An off-centre donor in a parabolic wire

The confinement has ω_x = 0.5 and ω_y = 0.5. In effective atomic units and without spin, H = ½p² + 0.125(x − 2)² + 0.125y² − 1/r. Enclose E, the lowest level with even parity under y → −y and odd parity under z → −z, in the 3D continuum.

Bounds, including intermediate ones, are rounded outwards (lower ones down, upper ones up). Gaps and percentages come from the printed numbers.

Expanded, H = H₀ − 1/r with H₀ = ½p² + 0.125ρ² − ½x + 0.5, where ρ² = x² + y². Its normal modes have Ω = 0.5 along x; Ω = 0.5 along y, and motion along z is free. So its spectrum in the sector starts at E₀ = 0.5.

Dropping the harmonic terms leaves the Coulomb level n = 2, so E ≥ −1/8. Giving 0.285p² to the attraction puts its level n = 2 at −0.125/0.57. Then H₀ − 0.285p² starts at 0.5·√0.43 ≥ 0.3278. Together, E ≥ 0.1085. From above, the trial function r e^(−λr) with nℓ, abs(m) = 2p, 0 has ⟨H⟩ = 0.5λ² − 0.5λ + 0.5 + 0.375/λ², and λ = 1.1 gives E ≤ 0.8650.

To prove E ≥ ε, show that H − ε has no negative eigenvalue. For a share t of the kinetic energy, write H − ε = [t(p² + λ²)/2 − 1/r] + W. The bracket is diagonal in the Sturmians, which are Coulomb functions with the common exponent λ and ⟨1/r⟩ = 1. Its entries are tλn − 1, with n = radial nodes + ℓ + 1, so only the first few are negative. If W ≥ 0, then W ≥ WP(PWP)⁻¹PW for any projector P (Aronszajn), and with P on a few Sturmians that leaves a finite matrix. For one function φ, with w = ⟨s, Wφ⟩ on each Sturmian s, the determinant changes sign, so that one negative eigenvalue is lifted, if ⟨φ, Wφ⟩ + Σw²/(tλn − 1) < 0. Sturmians left out of a table have w = 0.

Take t = 0.3, λ = 1.3 and ε = 0.16. Then H₀ − 0.15p² starts at 0.5·√0.7 ≥ 0.41833. That is at least ε + tλ²/2 = 0.4135, so W ≥ 0. For the single Sturmian φ with nℓ, abs(m) = 2p, 0,
  Wφ = [1.82/r − 0.505 + 0.125ρ² − ½x]φ.
The table has each operator's element between s and φ at λ = 1. By scaling, w is their sum with the weights −0.505/1.3 ≈ −0.38846, 0.125/1.3³ ≈ 0.056896 and −0.5/1.3² ≈ −0.29586, plus 1.82 for s = φ.
s (nℓ, abs(m)) | overlap | ρ² | x | w | tλn − 1 | w²/(tλn − 1)
2p, 0 | 2 | 6 | 0 | 1.384 | −0.22 | −8.707
3p, 0 | −1 | −9 | 0 | −0.1236 | 0.17 | 0.08986
3d, 1 | 0 | 0 | −3 | 0.8876 | 0.17 | 4.634
4p, 0 | 0 | 9√10/5 | 0 | 0.3239 | 0.56 | 0.1873
4d, 1 | 0 | 0 | √6/2 | −0.3624 | 0.56 | 0.2345
4f, 0 | 0 | −12√10/5 | 0 | −0.4318 | 0.56 | 0.3329
5p, 0 | 0 | −3√5/5 | 0 | −0.07633 | 0.95 | 0.0061
5f, 0 | 0 | 6√5/5 | 0 | 0.1527 | 0.95 | 0.02454
The last column and ⟨φ, Wφ⟩ = 1.384 add up to −1.8 < 0. That lifts the bracket's only negative entry, so E ≥ 0.16.

A mixture φ = Σ c·s does better, at t = 0.31, λ = 1.1 and ε = 0.212. Then H₀ − 0.155p² starts at 0.5·√0.69 ≥ 0.41533. That covers ε + tλ²/2 = 0.39955. With ⟨X⟩ for ⟨s, Xφ⟩ at λ = 1.1,
  w = ⟨s, Wφ⟩ = 0.759·n·c − 0.317⟨1⟩ + 0.125⟨ρ²⟩ − 0.5⟨x⟩.
s (nℓ, abs(m)) | c | ⟨1⟩ | ⟨ρ²⟩ | ⟨x⟩ | w | tλn − 1 | w²/(tλn − 1)
2p, 0 | 6 | 10.909 | 27.047 | 4.9587 | 6.5514 | −0.318 | −134.97
3p, 0 | 0 | −5.45455 | −40.5710 | −7.43802 | 0.37673 | 0.023 | 6.1707
3d, 1 | −2 | −5.454545 | −36.06311 | −14.87603 | 0.10522 | 0.023 | 0.48136
4p, 0 | 0 | 0 | 25.6594 | 4.70421 | 0.85532 | 0.364 | 2.0098
4d, 1 | 0 | 2.2268 | 44.168 | 6.0731 | 1.7786 | 0.364 | 8.6907
4f, 2 | 0 | 0 | 0 | 8.0975 | −4.0488 | 0.364 | 45.035
4f, 0 | 0 | 0 | −34.212 | −6.2723 | −1.1404 | 0.364 | 3.5728
5p, 0 | 0 | 0 | −6.0480 | −1.1088 | −0.20160 | 0.705 | 0.0576
5d, 1 | 0 | 0 | −23.609 | 0 | −2.9511 | 0.705 | 12.353
5f, 2 | 0 | 0 | 0 | −2.8629 | 1.4315 | 0.705 | 2.9067
5f, 0 | 0 | 0 | 12.096 | 2.2176 | 0.40320 | 0.705 | 0.231
5g, 1 | 0 | 0 | 24.096 | 0 | 3.0120 | 0.705 | 12.868
6d, 1 | 0 | 0 | 4.8191 | 0 | 0.60239 | 1.046 | 0.347
6g, 1 | 0 | 0 | −7.6197 | 0 | −0.95246 | 1.046 | 0.86728
Here Σ cw = 39.10 and the last column sums to −39.38. Their total is negative, so E ≥ 0.212.

Now P takes all Sturmians with n ≤ N. The upper bound is Rayleigh–Ritz's in the same shells, with its own λ, and both are checked in interval arithmetic.
N | functions | λ | t | lower | upper | gap/binding | seconds, given λ
2 | 1 | 1.3 | 0.3 | 0.16 | 0.87 | 3.7 | 0.01
3 | 3 | 1.2 | 0.28 | 0.222 | 0.50 | 1.5 | 0.01
4 | 7 | 1 | 0.32 | 0.252 | 0.41 | 0.83 | 0.02
6 | 22 | 1.5 | 0.16 | 0.278 | 0.337 | 0.31 | 0.02
8 | 50 | 1.5 | 0.148 | 0.293 | 0.3177 | 0.13 | 0.03
11 | 125 | 1.5 | 0.14 | 0.3044 | 0.3111 | 0.035 | 0.05
15 | 308 | 2 | 0.084 | 0.30823 | 0.30927 | 0.0054 | 0.3
18 | 525 | 2 | 0.084 | 0.30882 | 0.30907 | 0.0013 | 1
The binding energy obeys 0.19093 ≤ E₀ − E ≤ 0.19118, and relative gaps use its lower end. The earlier lower bounds fall short of the best upper one by 227% (free atom), 105% (shared kinetic energy), 78% (one-function projection) and 51% (mixture). For a host like CdTe (mass 0.1, permittivity 10) the energy unit is 27.2 meV, so this level lies about 5.19 meV below E₀.

Keeping only the lowest angular momenta, at N = 15 and the same λ, with t searched afresh:
max ℓ | its weight in ψ at N = 18 (uncertified) | lower | upper
1 | 0.4649 | 0.09 | 0.83
2 | 0.3053 | 0.19 | 0.47
3 | 0.0957 | 0.240 | 0.389
4 | 0.0784 | 0.261 | 0.351
5 | 0.0238 | 0.279 | 0.332

The best Ritz function's moments (uncertified), with the first trial's in brackets, are ⟨1/r⟩ ≈ 0.287 (0.550), ⟨x²⟩ ≈ 4.30 (1.24), ⟨y²⟩ ≈ 0.953 (1.24), ⟨z²⟩ ≈ 14.0 (3.72) and ⟨x⟩ ≈ 1.82 (0).

Other levels, bounded the same way:
sector | level | lower | upper | level − E ≥ | ≤
even in y, even in z | 1 | −0.01700 | −0.01699 | −0.32607 | −0.32581
odd in y, even in z | 1 | 0.66844 | 0.66850 | 0.35937 | 0.35968
odd in y, odd in z | 1 | 0.8292 | 0.8332 | 0.5201 | 0.5244

Varying a factor on the confining frequencies:
factor | E₀ | binding at least | at most
0.3 | 0.15 | 0.18101 | 0.18102
0.7 | 0.35 | 0.18983 | 0.18998
1 | 0.5 | 0.19093 | 0.19118
1.4 | 0.7 | 0.1902 | 0.1951